The fourth electron miniband of an InGaAs-based superlattice with seven layers in 25.5 nm

At zero in-plane momentum, an electron's envelope u(z) has H = −(d/dz) p (d/dz) + V, with p = (38.1/m) meV nm² for a relative mass m. These model layers repeat without end:

layer | material | d (nm) | V (meV) | m
1 | In0.52Al0.48As | 2.5 | 520 | 0.075
2 | In0.53Ga0.47As | 7 | 0 | 0.043
3 | In0.52Al0.48As | 0.8 | 520 | 0.075
4 | InP | 5 | 240 | 0.08
5 | In0.52Al0.48As | 3 | 520 | 0.075
6 | In0.53Ga0.47As | 6 | 0 | 0.043
7 | InP | 1.2 | 240 | 0.08

Enclose miniband 4 for all Bloch vectors, in meV.

All bounds are rounded outwards (lower ones down, upper ones up). Widths, gaps and percentages come from the printed bounds.

A free (Neumann) cut lets u jump, so it can only lower the levels. A hard (Dirichlet) one forces u = 0, and can only raise them. Neither leaves any dependence on the Bloch vector. Cutting all seven interfaces leaves boxes with levels V + p(jπ/d)², from j = 0 if free and j = 1 if hard. Here p ≈ 508.00, 886.047, 508.00, 476.25, 508.00, 886.047, 476.25 and pπ²/d² ≈ 802.20, 178.47, 7834.0, 188.02, 557.08, 242.91, 3264.2. Rounded outwards, the free levels start 0, 0, 178, 240, 240 and the hard ones 179, 243, 429, 714, 972.

Cutting through the middles of layers 1, 3 and 5 leaves three wells.

between layers | lowest free levels ≥ | lowest hard levels ≤
1 and 3 | 55.1, 265.0, 646.4 | 105.8, 431.4
3 and 5 | 288.0, 465.0 | 354.6, 688.7
5 and 1 | 82.4, 327.1 | 91.3, 381.9, 836.0

Sorted, these put miniband 4 in [288.0, 381.9] and miniband 5 above 327.1, which doesn't separate them.

Each level is certified by a count. A layer's solution with end values u and w gives ⟨H − E⟩ = a(u² + w²) − 2buw, where q = √(|E − V|/p), a = pq cot qd and b = pq/sin qd (hyperbolic if E < V). Adding these forms gives an exact Schur complement, a cyclic matrix in which neighbouring interfaces couple by −b (the last by +b if u is antiperiodic). So the levels below E number Σ ⌊qd/π⌋, over layers with E > V, plus that matrix's negative pivots (Wittrick–Williams).

By Floquet theory the bottom of miniband 4 is the fourth antiperiodic level. At E = 335.6, with p and q unrounded in the later columns:

layer | E − V | q | qd | a | b
1 | −184.4 | 0.6025 | 1.506 | 337.72 | 142.76
2 | 335.6 | 0.6154 | 4.308 | 233.35 | −593.13
3 | −184.4 | 0.6025 | 0.482 | 683.43 | 611.06
4 | 95.6 | 0.4480 | 2.240 | −168.83 | 272.09
5 | −184.4 | 0.6025 | 1.807 | 323.00 | 103.21
6 | 335.6 | 0.6154 | 3.693 | 887.38 | −1041.54
7 | 95.6 | 0.4480 | 0.538 | 357.88 | 416.66

From the interface before layer 1, the diagonal is 695.60, 571.07, 916.78, 514.60, 154.17, 1210.38, 1245.26 and the corner entry 416.66. These rounded entries have pivots 696, 542, 267, −882, 238, 1166, 0.54, of the same signs as the exact ones, so the count is 2 + 1 = 3 and the bottom is above 335.6.

The top of miniband 4 is the fourth periodic level. At E = 353.9:

layer | E − V | q | qd | a | b
1 | −166.1 | 0.5718 | 1.430 | 325.81 | 147.55
2 | 353.9 | 0.6320 | 4.424 | 166.15 | −584.11
3 | −166.1 | 0.5718 | 0.457 | 678.69 | 613.38
4 | 113.9 | 0.4890 | 2.445 | −278.55 | 363.09
5 | −166.1 | 0.5718 | 1.715 | 309.91 | 108.00
6 | 353.9 | 0.6320 | 3.792 | 736.06 | −924.85
7 | 113.9 | 0.4890 | 0.587 | 350.23 | 420.60

From the interface before layer 1, the diagonal is 676.04, 491.96, 844.84, 400.14, 31.36, 1045.97, 1086.29 and the corner entry −420.60. These rounded entries have pivots 676, 460, 103, −3262, 71.8, 883, −0.57, of the same signs as the exact ones, so the count is 2 + 2 = 4 and the top is below 353.9.

Bisecting on the same count gives the levels for each choice of cut:

cut at | bottom ≥ | top ≤ | excess over the last row's width | time
every interface | 240 | 714 | 2510% | –
every barrier | 288.0 | 381.9 | 417% | 0.5 s
middle of layer 1 only | 334.0 | 354.4 | 12% | 83 ms on average
middle of layer 2 only | 323.7 | 355.1 | 73% | –
middle of layer 3 only | 291.6 | 357.9 | 265% | –
middle of layer 4 only | 315.8 | 353.9 | 110% | –
middle of layer 5 only | 334.1 | 358.6 | 35% | –
middle of layer 6 only | 286.1 | 356.3 | 287% | –
middle of layer 7 only | 316.0 | 358.5 | 134% | –
no cut | 335.65 | 353.81 | – | 0.1 s

The free cut in layer 3 loses about 44 at the bottom. Adding γu² just after it and subtracting γu² just before it changes nothing in the uncut crystal, but makes the bound 333.46 at γ = −830, 335.65 at γ = −1700 and 335.19 at γ = −3300 meV nm. These γ are chosen from the uncut crystal's edge state, as about half, once and twice its p(du/dz)/u ≈ −1665 there.

With no cut, the bottom is also at most 335.66 and the top at least 353.80, so the width lies in [18.14, 18.16]. Miniband 3 ends in [285.96, 285.97], so the gap below lies in [49.68, 49.70]. Miniband 5 starts in [359.25, 359.26], so the gap above lies in [5.44, 5.46].